BH₆¹⁰⁺ as a centred hexagon: a lower bound from the local energy, built term by term

An electron moves around these fixed nuclei, with positions (x, y, z) in bohr:
  1: charge 5 at (0, 0, 0)
  2: charge 1 at (0.7, 0, 0)
  3: charge 1 at (0.35, 0.606, 0)
  4: charge 1 at (−0.35, 0.606, 0)
  5: charge 1 at (−0.7, 0, 0)
  6: charge 1 at (−0.35, −0.606, 0)
  7: charge 1 at (0.35, −0.606, 0)
E is the ground-state energy. In atomic units, without the constant repulsion between the nuclei, H = −∇²/2 + V, where V is the sum over the nuclei of −(charge)/(distance from the nucleus). Write Δ for ∇².
A variational calculation with many Gaussians gives E ≈ −21.063 (computed). The task is to prove a lower bound without a basis set.

Terms that are alike share a coefficient, and are written as sums:
  Σ is over all the nuclei
  Σ_A is over nucleus 1
  Σ_B is over nuclei 2, 3, 4, 5, 6 and 7
  Σ_K is over the pairs (1, 2), (1, 3), (1, 4), (1, 5), (1, 6) and (1, 7), 0.70 apart
Inside a sum, a is the electron's distance from the first nucleus and b from the second. So |∇a| = 1 and Δa = 2/a, and c = ∇a·∇b is the cosine of the angle between the directions to the two nuclei. Also r² = x² + y² + z².

The local energy of φ = exp(−S) is
  W = Hφ/φ = V + ΔS/2 − |∇S|²/2.
For any state ψ, integration by parts gives ⟨ψ|H − W|ψ⟩ = ∫|∇ψ − ψ∇φ/φ|²/2 ≥ 0, so E ≥ inf W (Barta's inequality). Here S must be finite inside the region. It may have cusps, but no kink across a surface, which would add a delta function to W. W is concave in the coefficients of S, so optimizing them is a convex problem with one constraint for each configuration, and only a few constraints are active. Adding a multiple of f to S changes W at the rate Δf/2 − ∇S·∇f. It can raise the best bound by at most its coefficient times the sum of these rates, weighted by the active constraints' Lagrange multipliers. Limits are for ε → 0⁺. Where W diverges, the constraint is that its leading coefficient is not negative, and the rates are those of that coefficient. The rates use the printed coefficients. Multipliers and optimized values are only computed. The multipliers add up to 1, apart from those where W diverges, and negligible ones are left out. “Proved” means that W ≥ the bound was verified for all configurations by interval arithmetic on boxes, with 1/r as a coordinate far away, and with each pole bounded through its coefficient. Proved bounds are rounded down, and the gaps and their percentages come from the bounds and E as printed.

Start with S = α Σ_A(a) + β Σ_B(a), a product of orbitals on all the nuclei. W's poles at the nuclei must not be negative, so α ≥ 5 and β ≥ 1. But far away all the ∇a are parallel, so |∇S|² tends to at least 121, and the best bound is only −121/2. S needs each cusp only near its own nucleus.

Each new term comes from a scan of simple ones, with additive constants sized from the variational calculation. Every candidate in turn is added, with all the coefficients roughly optimized, and one is picked by how close its bound comes to the computed E, with a penalty for a long formula. The other candidates shown are sampled afterwards, favouring those that gain, but leaving out any that beat it or nearly tie. Pairs of the candidates shown are tried too, though some may be skipped. A pair is kept only if it looks clearly better than those tried that include the term picked and have no tiny coefficient. The search also tries dropping a term that it added earlier, or changing any additive constant in it. These tries are reported only when they are adopted.

Round 1. About 140 candidates are tried for a term γf, including these:
  f = ln(Σ(exp(−2.5a))), for which, with m for the sum, ∇m = Σ((−2.5 exp(−2.5a))∇a), Δm = Σ((6.25 − 5/a) exp(−2.5a)) and Δf = Δm/m − |∇m|²/m².
  f = ln(Σ(a)), for which, with m for the sum, ∇m = Σ((1)∇a), Δm = Σ(2/a) and Δf = Δm/m − |∇m|²/m².
  f = ln(Σ(1/(0.5 + a)²)), for which, with m for the sum, ∇m = Σ((−2/(0.5 + a)³)∇a), Δm = Σ(6/(0.5 + a)⁴ − 4/(a(0.5 + a)³)) and Δf = Δm/m − |∇m|²/m².
  f = ln(5 Σ_A(exp(−4a)) + Σ_B(exp(−4a))).
With all the coefficients optimized again:
  f | best γ | bound
  ln(Σ(exp(−2.5a))) | −0.66 | −22.16
  ln(Σ(a)) | 17 | −45.96
  ln(Σ(1/(0.5 + a)²)) | −0.58 | −22.35
  ln(5 Σ_A(exp(−4a)) + Σ_B(exp(−4a))) | −0.33 | −21.26
Keep ln(5 Σ_A(exp(−4a)) + Σ_B(exp(−4a))), so that S = α Σ_A(a) + β Σ_B(a) + γ ln(5 Σ_A(exp(−4a)) + Σ_B(exp(−4a))).
With γ = −0.33, β = 0.1 and α = 3.77, E ≥ −21.262 is proved, which leaves a gap of 0.20 to the computed E.

Round 2. About 130 candidates are tried for a term δf, including these:
  f = ln(Σ(a)).
  f = ln(2 Σ_A(exp(−5a)) + Σ_B(exp(−5a))).
  f = ln(Σ(1/(0.1 + a)⁴)), for which, with m for the sum, ∇m = Σ((−4/(0.1 + a)⁵)∇a), Δm = Σ(20/(0.1 + a)⁶ − 8/(a(0.1 + a)⁵)) and Δf = Δm/m − |∇m|²/m².
  f = ln(Σ(1/(0.1 + a²))), for which, with m for the sum, ∇m = Σ((−2a/(0.1 + a²)²)∇a), Δm = Σ(8a²/(0.1 + a²)³ − 6/(0.1 + a²)²) and Δf = Δm/m − |∇m|²/m².
  f = ln(Σ(exp(−10a))), for which, with m for the sum, ∇m = Σ((−10 exp(−10a))∇a), Δm = Σ((100 − 20/a) exp(−10a)) and Δf = Δm/m − |∇m|²/m².
  f = ln(Σ(exp(−5a))), for which, with m for the sum, ∇m = Σ((−5 exp(−5a))∇a), Δm = Σ((25 − 10/a) exp(−5a)) and Δf = Δm/m − |∇m|²/m².
With all the coefficients optimized again:
  f | best δ | bound
  ln(Σ(a)) | −0.46 | −21.211
  ln(2 Σ_A(exp(−5a)) + Σ_B(exp(−5a))) | 0.13 | −21.238
  ln(Σ(1/(0.1 + a)⁴)) | −0.0010 | −21.221
  ln(Σ(1/(0.1 + a²))) | 0.029 | −21.191
  ln(Σ(exp(−10a))) | 0.0053 | −21.229
  ln(Σ(exp(−5a))) | no gain (meaning under about 1% of what is left to gain)
Keep ln(Σ(1/(0.1 + a²))), so that S = α Σ_A(a) + β Σ_B(a) + γ ln(5 Σ_A(exp(−4a)) + Σ_B(exp(−4a))) + δ ln(Σ(1/(0.1 + a²))).
With δ = 0.03, γ = −0.34, β = 0.12 and α = 3.736, E ≥ −21.195 is proved, which leaves a gap of 0.13.
At the optimum, the active constraints are:
  (1) (0, 0, 0.155), 0.16 from nucleus 1: multiplier 0.6
  (2) (0, 0.29, 0.19), 0.35 from nucleus 1: multiplier 0.36
  (3) (0.4, 0.69, 0), 0.098 from nucleus 3: multiplier 0.04
  (4) (ε, 0, 0), on nucleus 1: εW → α − 3.73γ − 5 (to three digits), multiplier 0.12

Round 3. About 130 candidates are tried for a term ηf, including these:
  f = Σ_B(a²/(1 + a)), Δf = Σ_B(6/(1 + a) − 6a/(1 + a)² + 2a²/(1 + a)³).
  f = ln(Σ(1/(1 + a)²)), for which, with m for the sum, ∇m = Σ((−2/(1 + a)³)∇a), Δm = Σ(6/(1 + a)⁴ − 4/(a(1 + a)³)) and Δf = Δm/m − |∇m|²/m².
  f = Σ_K(1/(0.2 + ab)), Δf = Σ_K(−2a/(b(0.2 + ab)²) − 2b/(a(0.2 + ab)²) − 2c/(0.2 + ab)² + 2a²/(0.2 + ab)³ + 2b²/(0.2 + ab)³ + 4abc/(0.2 + ab)³).
  f = Σ_K(ab/(0.1 + a + b)), Δf = Σ_K(2a/(b(0.1 + a + b)) + 2b/(a(0.1 + a + b)) + 2c/(0.1 + a + b) − 2a(2 + c)/(0.1 + a + b)² − 2b(2 + c)/(0.1 + a + b)² + 4ab(1 + c)/(0.1 + a + b)³).
  f = Σ_K(b/(0.3 + a)), Δf = Σ_K(2/(b(0.3 + a)) − 2b/(a(0.3 + a)²) − 2c/(0.3 + a)² + 2b/(0.3 + a)³).
  f = 1/Σ(a), for which, with m for the sum, ∇m = Σ((1)∇a), Δm = Σ(2/a) and Δf = 2|∇m|²/m³ − Δm/m².
With all the coefficients optimized again:
  f | rates at (1), (2), (3), (4) | weighted sum | best η | bound
  Σ_B(a²/(1 + a)) | 2.4, −1.1, −11, 0 | 0.60 | 0.066 | −21.180
  ln(Σ(1/(1 + a)²)) | 0.25, 1.1, −0.15, −0.65 | 0.46 | 0.038 | −21.185
  Σ_K(1/(0.2 + ab)) | 40, 82, 24, −100 | 42 | 0.00033 | −21.186
  Σ_K(ab/(0.1 + a + b)) | 1.5, −7.4, −7.6, 5.2 | −1.4 | −0.0066 | −21.187
  Σ_K(b/(0.3 + a)) | 15, 32, 9.2, −47 | 15 | 0.00073 | −21.187
  1/Σ(a) | −0.098, 0.23, 0.53, −0.057 | 0.038 | 1.1 | −21.165
Keep 1/Σ(a), so that S = α Σ_A(a) + β Σ_B(a) + γ ln(5 Σ_A(exp(−4a)) + Σ_B(exp(−4a))) + δ ln(Σ(1/(0.1 + a²))) + η/Σ(a).
With η = 1, δ = 0.021, γ = −0.35, β = 0.156 and α = 3.7521, E ≥ −21.167 is proved, which leaves a gap of 0.10.
At the optimum, the active constraints are:
  (1) (0, 0.28, 0.14), 0.31 from nucleus 1: multiplier 0.63
  (2) (0, 0, 0.11), 0.11 from nucleus 1: multiplier 0.3
  (3) (0.45, 0.77, 0), 0.19 from nucleus 3: multiplier 0.07
  (4) (ε, 0, 0), on nucleus 1: εW → α − 3.73γ − 0.0567η − 5 (to three digits), multiplier 0.12

Round 4. About 120 candidates are tried for a term ζf, including these:
  f = ln(2 Σ_A(exp(−4a)) + Σ_B(exp(−4a))).
  f = ln(5 Σ_A(exp(−6a)) + Σ_B(exp(−6a))).
  f = Σ_K(b/(0.3 + a)).
  f = ln(2 Σ_A(exp(−6a)) + Σ_B(exp(−6a))).
  f = ln(0.5 Σ_A(exp(−10a)) + Σ_B(exp(−10a))).
With all the coefficients optimized again:
  f | rates at (1), (2), (3), (4) | weighted sum | best ζ | bound
  ln(2 Σ_A(exp(−4a)) + Σ_B(exp(−4a))) | 5.80, −10.6, 5.60, −3.38 | 0.46 | 0.016 | −21.163
  ln(5 Σ_A(exp(−6a)) + Σ_B(exp(−6a))) | 12.1, −22.6, 5.85, −5.89 | 0.55 | no gain
  Σ_K(b/(0.3 + a)) | 36, −37, 3.6, −47 | 6.2 | 0.0010 | −21.163
  ln(2 Σ_A(exp(−6a)) + Σ_B(exp(−6a))) | 12.5, −20.4, 4.94, −5.74 | 1.4 | 0.061 | −21.122
  ln(0.5 Σ_A(exp(−10a)) + Σ_B(exp(−10a))) | 33, −37, 5.4, −9.9 | 8.9 | 0.0041 | −21.139
Some of their pairs, including the one that looked best, as ζf + κg:
  f | g | best ζ, κ | bound
  ln(2 Σ_A(exp(−6a)) + Σ_B(exp(−6a))) | ln(0.5 Σ_A(exp(−10a)) + Σ_B(exp(−10a))) | 0.077, −0.0018 | −21.121
  ln(2 Σ_A(exp(−4a)) + Σ_B(exp(−4a))) | ln(0.5 Σ_A(exp(−10a)) + Σ_B(exp(−10a))) | 0.012, 0.0038 | −21.138
  ln(2 Σ_A(exp(−4a)) + Σ_B(exp(−4a))) | ln(2 Σ_A(exp(−6a)) + Σ_B(exp(−6a))) | 0.020, 0.057 | −21.117
  ln(2 Σ_A(exp(−4a)) + Σ_B(exp(−4a))) | ln(5 Σ_A(exp(−6a)) + Σ_B(exp(−6a))) | 0.22, 0.13 | −21.105
Keep ln(2 Σ_A(exp(−4a)) + Σ_B(exp(−4a))) and ln(5 Σ_A(exp(−6a)) + Σ_B(exp(−6a))), so that S = α Σ_A(a) + β Σ_B(a) + γ ln(5 Σ_A(exp(−4a)) + Σ_B(exp(−4a))) + δ ln(Σ(1/(0.1 + a²))) + η/Σ(a) + ζ ln(2 Σ_A(exp(−4a)) + Σ_B(exp(−4a))) + κ ln(5 Σ_A(exp(−6a)) + Σ_B(exp(−6a))).
With κ = 0.13, ζ = 0.23, η = 1.2, δ = 0.022, γ = −0.895, β = 0.171 and α = 3.277, E ≥ −21.108 is proved, which leaves a gap of 0.045.
At the optimum, the active constraints are:
  (1) (0, 0.27, 0.14), 0.30 from nucleus 1: multiplier 0.59
  (2) (0, 0, 0.11), 0.11 from nucleus 1: multiplier 0.29
  (3) (0.27, 0.46, 0.22), 0.28 from nucleus 3: multiplier 0.08
  (4) (0.49, 0.86, 0), 0.29 from nucleus 3: multiplier 0.04
  (5) (ε, 0, 0), on nucleus 1: εW → α − 3.73γ − 0.0567η − 3.38ζ − 5.89κ − 5 (to three digits), multiplier 0.19

Round 5. About 70 candidates are tried for a term νf, including these:
  f = ln(0.5 Σ_A(exp(−5a)) + Σ_B(exp(−5a))).
  f = Σ_K((a − b)²/(a + b)²), Δf = Σ_K(4(a − b)/(a(a + b)²) − 4(a − b)/(b(a + b)²) + 4(1 − c)/(a + b)² − 4(a − b)²/(a(a + b)³) − 4(a − b)²/(b(a + b)³) + 12(1 + c)(a − b)²/(a + b)⁴).
  f = Σ_K(ln(0.2 + (a − b)²)), Δf = Σ_K(4(a − b)/(a(0.2 + (a − b)²)) − 4(a − b)/(b(0.2 + (a − b)²)) + 4(1 − c)/(0.2 + (a − b)²) + 8(a − b)²(c − 1)/(0.2 + (a − b)²)²).
  f = z²/(0.02 + r²)², Δf = 2/(0.02 + r²)² − 28z²/(0.02 + r²)³ + 24r²z²/(0.02 + r²)⁴.
  f = ln(Σ(1/(0.5 + a)²)).
The rates are left out, because not all their weighted sums are reliable.
With all the coefficients optimized again:
  f | best ν | bound
  ln(0.5 Σ_A(exp(−5a)) + Σ_B(exp(−5a))) | −0.059 | −21.092
  Σ_K((a − b)²/(a + b)²) | 0.0024 | −21.102
  Σ_K(ln(0.2 + (a − b)²)) | 0.0041 | −21.099
  z²/(0.02 + r²)² | −0.000017 | −21.094
  ln(Σ(1/(0.5 + a)²)) | 0.025 | −21.102
Keep ln(0.5 Σ_A(exp(−5a)) + Σ_B(exp(−5a))), so that S = α Σ_A(a) + β Σ_B(a) + γ ln(5 Σ_A(exp(−4a)) + Σ_B(exp(−4a))) + δ ln(Σ(1/(0.1 + a²))) + η/Σ(a) + ζ ln(2 Σ_A(exp(−4a)) + Σ_B(exp(−4a))) + κ ln(5 Σ_A(exp(−6a)) + Σ_B(exp(−6a))) + ν ln(0.5 Σ_A(exp(−5a)) + Σ_B(exp(−5a))).
With ν = −0.06, κ = 0.118, ζ = 0.44, η = 1.4, δ = 0.0153, γ = −1.004, β = 0.1725 and α = 3.3004, E ≥ −21.094 is proved, which leaves a gap of 0.031.

In all, S = 3.3004 Σ_A(a) + 0.1725 Σ_B(a) − 1.004 ln(5 Σ_A(exp(−4a)) + Σ_B(exp(−4a))) + 0.0153 ln(Σ(1/(0.1 + a²))) + 1.4/Σ(a) + 0.44 ln(2 Σ_A(exp(−4a)) + Σ_B(exp(−4a))) + 0.118 ln(5 Σ_A(exp(−6a)) + Σ_B(exp(−6a))) − 0.06 ln(0.5 Σ_A(exp(−5a)) + Σ_B(exp(−5a)))
gives E ≥ −21.094. The gap is 0.15% of the binding energy, −E.